Moment hierarchy for the transverse-field Ising ferromagnet on the plaquette square lattice, J = (−1, −0.5), h = 2

Spins 1/2 with Pauli matrices X, Y, Z sit on the infinite plaquette square lattice. Its 2D cell has four sites (A1 to A4), and A2(0,−1) is A2 shifted by (0,−1) cells. Each cell's eight bonds form two symmetry classes:
class 1, J₁ = −1: A1–A2, A1–A4, A2–A3, A3–A4 (making squares)
class 2, J₂ = −0.5: A1–A2(0,−1), A1–A4(−1,0), A2–A3(−1,0), A3–A4(0,1) (making squares)
H = Σ J ZᵢZⱼ − h Σ Xᵢ counts each bond once, with h = 2. Bound the ground-state energy per site, e.

Bounds and proved ranges are rounded outwards (lower ends down, upper ends up). Gaps and percentages come from the printed numbers.

Let z₁, z₂ be the means of ⟨ZZ⟩ over each class and x that of ⟨X⟩ over the sites. Then e = −z₁ − 0.5 z₂ − 2x. A site's X term anticommutes with its half of its bonds, of norm 1.5. Their squares add, so e ≥ −√(2² + 1.5²) ≥ −2.5000.

Any state bounds e from above. These repeat a unit along the given cell vectors, perhaps with commuting or disjoint gates on top, so that interval arithmetic can evaluate them on the infinite lattice.
optimized unit | repeated by | e ≤
four unentangled spins | (1,0) (0,1) | −2.1666
four spins with 8 commuting gates exp(−iθSᶻSᶻ), one a bond, in local axes | (1,0) (0,1) | −2.1965
one 16-site cluster | (2,0) (0,2) | −2.1972
one 16-site cluster joined by three 4-site gates | (2,0) (1,−2) | −2.2017

The matrix ⟨P†Q⟩ over any list of operators is positive semidefinite in every state. A ground state averaged over symmetries keeps its energy, so entries can be equated under translations and 8 point operations, and many vanish or coincide by spin symmetries and time reversal. Optimizing over the remaining entries, or moments, is a semidefinite program, whose dual certificate is verified in interval arithmetic. The list is centred on A1, with 1 included, and reach is the sum of an operator's sites' distances from the centre, in bonds. For example, with A1, A2, A2(0,−1), A4 as sites 0 to 3, the matrix's real part includes
P \ Q | Z₀ | Z₁ | Z₂ | Z₃ | iY₀
Z₀ | 1 | z₁ | z₂ | z₁ | x
Z₁ | z₁ | 1 | ⟨Z₁Z₂⟩ | ⟨Z₁Z₃⟩ | 0
Z₂ | z₂ | ⟨Z₁Z₂⟩ | 1 | ⟨Z₂Z₃⟩ | 0
Z₃ | z₁ | ⟨Z₁Z₃⟩ | ⟨Z₂Z₃⟩ | 1 | 0
iY₀ | x | 0 | 0 | 0 | 1

rung | operators added (how many) | moments | e ≥ | relative gap to −2.2017 | uncertified z₁, z₂, x | seconds
1 | X, Y, Z to reach 1 (15); H's own bond strings to reach 1 (4) | 25 | −2.3049 | 4.7% | 0.54, 0.50, 0.76 | <0.1
2 | X, Y, Z to reach 2 (39); H's own bond strings to reach 3 (16) | 109 | −2.2521 | 2.3% | 0.53, 0.47, 0.74 | <0.1
3 | other Pauli strings on bonds to reach 1 (32) | 223 | −2.2331 | 1.4% | 0.49, 0.44, 0.76 | <0.1
4 | products of spins two steps apart to reach 2 (126) | 849 | −2.2250 | 1.1% | 0.48, 0.42, 0.77 | 0.4
5 | three-spin products to reach 2 (162) | 1002 | −2.2228 | 0.96% | 0.47, 0.41, 0.77 | 1
6 | X, Y, Z to reach 5 (183); other Pauli strings on bonds to reach 3 (128) | 6731 | −2.2095 | 0.35% | 0.48, 0.42, 0.76 | 51
Three-spin products live on connected triples.

Starting from rung 5's −2.2228, each group of operators is either dropped or extended by one shell, and the extensions' gains were used to choose rung 6:
operators | e ≥ if dropped | next reach (how many) | moments | e ≥ if extended
X, Y, Z | −2.2230 | 3 (75) | 2046 | −2.2155
H's own bond strings | −2.2236 | 5 (36) | 1683 | −2.2225
other Pauli strings on bonds | −2.2232 | 3 (128) | 2734 | −2.2207
products of spins two steps apart | −2.2265 | not run | – | –
three-spin products | −2.2250 | not run | – | –
Dropping products of spins two steps apart costs most, 0.0037 or 18% of that rung's gap. Of the extensions that were run, that of X, Y, Z gains most, 0.0073 or 35% of that rung's gap. Adding other Pauli strings on bonds gained 0.019 at first, but only 0.0004 of that is lost by dropping them now.

Rung 6 raises the −2.5000 found by hand to −2.2095, with a separate certificate that isn't printed. So −2.2095 ≤ e ≤ −2.2017, which is 0.0351 to 0.0429 below the unentangled state's −2.1666. Quantum Monte Carlo on 1024 sites at temperature 1/10 gives an uncertified −2.2027 ± 0.0007. Minimizing and maximizing a mean under rung 5 and e ≤ −2.2017 bounds it too.
symmetry-averaged mean | rung 6, uncertified | best trial state | proved range
z₁ | 0.483 | 0.494 | 0.297 to 0.629
z₂ | 0.423 | 0.438 | 0.201 to 0.603
x | 0.757 | 0.744 | 0.638 to 0.894
ZZ on A1–A3 (2 steps) | 0.427 | not run | 0.191 to 0.604
ZZ on A1–A3(−1,0) (2 steps) | 0.398 | not run | 0.159 to 0.594
ZZ on A1–A2(1,0) (3 steps) | 0.379 | not run | 0.138 to 0.591
ZZ on A1–A2(1,−1) (3 steps) | 0.372 | not run | not run
ZZ on A1–A1(1,1) (4 steps) | 0.369 | not run | not run

At other values of h, rung 5 and a state with commuting gates, its repeating unit and angles chosen afresh for each row, give these bounds, beside the rung's uncertified means:
h | e ≥ | e ≤ | relative gap | z₁ | z₂ | x | ZZ on A1–A3
0.5 | −1.5419 | −1.5417 | 0.013% | 0.97 | 0.97 | 0.17 | 0.97
1 | −1.6694 | −1.6685 | 0.054% | 0.88 | 0.88 | 0.35 | 0.88
1.5 | −1.8915 | −1.8843 | 0.38% | 0.72 | 0.70 | 0.55 | 0.70
2.5 | −2.6490 | −2.6185 | 1.2% | 0.28 | 0.20 | 0.91 | 0.19
3 | −3.1154 | −3.1002 | 0.49% | 0.20 | 0.12 | 0.95 | 0.11
4 | −4.0820 | −4.0764 | 0.14% | 0.14 | 0.07 | 0.98 | 0.05